Gap of an XYZ ferromagnet at its factorizing field on the centred square lattice

Spins ½ sit on the centred square lattice (each corner site has 4 axial bonds and 4 diagonal bonds; each centre site has 4 diagonal bonds). H sums a term h over the bonds: P + (3/2)Q on axial bonds and P + Q on diagonal bonds, where P projects on 3|↑↑⟩ − 5|↓↓⟩ and Q on the singlet. Bound the least nonzero level Δ in the limit of large tori.

All bounds are rounded outwards (lower ones down, upper ones up). The percentage width comes from the printed bounds.

In Pauli matrices, h = 5/8 − (81/136)XX′ − (21/136)YY′ − (1/8)ZZ′ − (2/17)(Z + Z′) on axial bonds and h = 1/2 − (8/17)XX′ − (1/34)YY′ − (2/17)(Z + Z′) on diagonal bonds. The two uniform products of |↑⟩ ± (√15/5)|↓⟩ have zero energy, and overlap by 1/4 per site.

Upper bounds. Call one ground state's spin 0 and the orthogonal spin 1. Then h on axial bonds gives 01 the energy 81/68 and 11 the energy 2/17, with amplitude −21/68 for 01 ↔ 10 and −√15/17 for 01 ↔ 11; h on diagonal bonds gives 01 the energy 16/17 and 11 the energy 2/17, with amplitude −1/17 for 01 ↔ 10 and −√15/17 for 01 ↔ 11. Waves of a few flips become orthogonal to both ground states on large tori. One flip spread evenly over all sites costs 2 × 15/17 + 4 × 15/17 = 90/17. The normalized uniform waves of one flip on corner sites, one flip on centre sites, two on axial bonds and two on diagonal bonds have the matrix [[124/17,−4/17,−2√30/17,−2√15/17], [−4/17,64/17,0,−2√15/17], [−2√30/17,0,503/34,−2√2/17], [−2√15/17,−2√15/17,−2√2/17,337/34]], whose lowest level gives Δ ≤ 3.7106. The best one-flip Bloch wave found gives Δ ≤ 3.750. Bloch waves of all configurations within 1, 2 moves of one flip (8, 50 per cell, 0.06 s) give 3.7106, 3.7094, and 99.3% of the best one's weight is on single flips. Allowing up to 4 moves gains nothing in the first 5 digits.

Lower bounds come from H² ≥ γH. In H², products of disjoint bonds are ≥ 0, and adjacent ones obey {h,h′} ≥ −c(h + h′), with c set by the worse parity sector of three spins:
axial then axial, on ↓↑↑, ↑↓↑, ↑↑↓, ↓↓↓: h + h′ = [[69,−51,0,−30], [−51,102,−51,0], [0,−51,69,−30], [−30,0,−30,100]]/68, {h,h′} = [[1836,−3519,3501,−3030], [−3519,5202,−3519,3060], [3501,−3519,1836,−3030], [−3030,3060,−3030,5000]]/4624, c = 0.3549 ≤ 0.355
axial then diagonal, on ↓↑↑, ↑↓↑, ↑↑↓, ↓↓↓: h + h′ = [[69,−51,0,−30], [−51,85,−34,0], [0,−34,52,−30], [−30,0,−30,100]]/68, {h,h′} = [[918,−1326,1317,−1515], [−1326,1734,−1173,1275], [1317,−1173,612,−1260], [−1515,1275,−1260,2500]]/2312, c = 0.2786 ≤ 0.279
diagonal then diagonal, on ↑↑↑, ↓↓↑, ↓↑↓, ↑↓↓: h + h′ = [[18,−15,0,−15], [−15,42,−17,0], [0,−17,34,−17], [−15,0,−17,42]]/34, {h,h′} = [[81,−195,255,−195], [−195,425,−357,257], [255,−357,289,−357], [−195,257,−357,425]]/578, c = 4/17
Also h ≤ h² ≤ (3/2)h on axial bonds and h² = h on diagonal bonds. So the weakest bonds, the axial ones, are left with γ = 1 − 6 × 0.355 − 8 × 0.279 ≈ −3.4, which proves nothing.

Knabe's argument squares the star of bonds at each site, which counts each adjacent pair once and each h² twice. The star of 8 at corner sites has gap ≥ 0.929 and the star of 4 at centre sites has gap ≥ 0.866 (a root of 289x³ − 1598x² + 2587x − 1230). Then the weakest bonds, the axial ones, are left with γ = 0.929 + 0.929 − 3/2, and Δ ≥ 0.358.
The triangles of bonds have gap 26/17. Square each instead, correct the count of h², and pay c for the adjacent pairs left over. Then the weakest bonds, the axial ones, are left with γ = 2 × 26/17 − 3/2 − 6 × 0.355 − 4 × 0.279 ≈ −1.7, which proves nothing.

A semidefinite program instead splits H² − γH, sharing out its nearby products and each P and Q among clusters so that every cluster's operator is ≥ 0:
clusters added | shapes so far | unknown weights | Δ ≥ | seconds
three connected sites | 7 | 18 | 0.413 | 0.06
a site with its neighbours and all their mutual bonds | 9 | 54 | 3.690 | 6
loops of 3 and 4 sites | 10 | 58 | 3.690 | 6
all connected sets of 4 | 31 | 245 | 3.690 | 7
all connected sets of 5 | 123 | 1630 | 3.7034 | 16
two loops with a common bond, up to 7 sites | 124 | 1644 | 3.7037 | 16
Without the products of disjoint bonds, the last row would give 2.28.

So 3.7037 ≤ Δ ≤ 3.7094, a width of 0.15% of the upper bound.